Ground-state energy of a 3:2 mixture of parallel dipoles with Z = 1 and 8 in 2 dimensions

Classical parallel dipoles of the species P and Q, with moments Z = 1 and 8, fill a plane in the proportions 3:2. The pair energy is Z_i Z_j/r³. The dipoles are normal to the plane, and there is one per unit area on average. Bound E₀, the infimum of the energy per formula unit P₃Q₂ over all periodic arrangements, with any cell.

Bounds are rounded outwards (lower ones down, upper ones up). Gaps and other differences come from the printed bounds.

Write 1/r³ = (2/√π) ∫ √τ exp(−τr²) dτ. Each Gaussian is nonnegative and so is its transform, so it contributes at least the larger of 0 and ½[(361/5)π/τ − 131], from the mean density and ΣZ² = 131. They cross at τ = (361/655)π. Integrating gives Onsager's smearing bound, E₀ ≥ (4π/3) × 131 × (361/655)^(3/2) ≥ 224.5.

A crystal with the energy ε per particle at density 1 has ερ^(3/2) at density ρ. Coexisting crystals at equal pressure then have the mean energy ⟨ε^(2/5)⟩^(5/2), so the table gives ε^(2/5). It has the pure crystals and the best compounds tried (overall or for this composition), whose free parameters are tuned within a range.
formula | structure type | if unmixed | change | value, at most
P | triangular | – | – | 1.8163618
Q | triangular | – | – | 9.5868147
PQ | checkerboard | 5.7015883 | −0.070 | 5.6315017
P₂Q | double rows (b/a = 2.44) | 4.4065128 | −0.078 | 4.3281541
P₂Q | centred honeycomb | 4.4065128 | −0.069 | 4.3370364
P₃Q | centred kagome | 3.7589750 | −0.032 | 3.7270505
P₄Q | squares in squares | 3.3704524 | −0.067 | 3.3030152
P₆Q | triangles in triangles | 2.9264265 | −0.033 | 2.8937716
The lowest combination with the right composition is PQ + P₂Q, with E ≤ 258.947. Here PQ is p4mm with a = 1.524, P at (0, 0), Q at (1/2, 1/2). Here P₂Q is c2mm with a = 1.480 and b/a = 2.444, P at (0, 0.289), Q at (0, 0).

More generally, replace each pair energy by a smooth h_ij(r) that is no larger. If the matrix of Fourier transforms ĥ_ij(k) is positive semidefinite, the sum of h over all pairs and self-pairs is a sum of squares over k, so keeping k = 0 alone gives E₀ ≥ [Σ n_i n_j ĥ_ij(0)/5 − Σ n_i h_ii(0)]/2, where n = 3, 2. A semidefinite program takes h_ij as a Gaussian-smoothed pair energy plus a polynomial in r² times a Gaussian, and interval arithmetic verifies it. Its dual is the relaxed optimum, a set of neighbour shells (uncertified, and counted only above 0.02 neighbours) that no crystal need have. The table has the nearest shell of each kind of pair. Gaps are relative to the size of the upper bound.
method | P around P | Q around P | Q around Q | lower bound | gap | seconds (per Gaussian width)
Gaussians | – | – | – | 224.5 | 13% | –
degree 3 | 1.09 at 0.76 | 3.74 at 1.09 | 9.25 at 1.71 | 256.89 | 0.79% | 0.9
degree 7 | 1.06 at 0.79 | 3.59 at 1.08 | 3.03 at 1.51 | 258.394 | 0.21% | 0.9
degree 15 | 0.9 at 0.78 | 3.6 at 1.07 | 2.89 at 1.51 | 258.523 | 0.16% | 2.6
degree 25 | 0.9 at 0.78 | 3.6 at 1.07 | 2.89 at 1.51 | 258.526 | 0.16% | 4.7
So 258.526 ≤ E₀ ≤ 258.947. For comparison, PQ has 4 P around P at 1.52, 4 Q around P at 1.08 and 4 Q around Q at 1.52; P₂Q has 2 P around P at 0.79, 1 Q around P at 1.05 and 2 Q around Q at 1.48.

Do the species mix? For one species with Z = 1 at density 1, the same method proves an energy ε of at least 4.4463725 per particle. By scaling, a fully separated state, whatever its crystals, has E ≥ 5[Σ n (Z²ε)^(2/5)/5]^(5/2) ≥ 269.082, and the pure crystals above give E ≤ 269.083. The combination above is lower, so mixing saves between 10.135 and 10.557 per formula unit.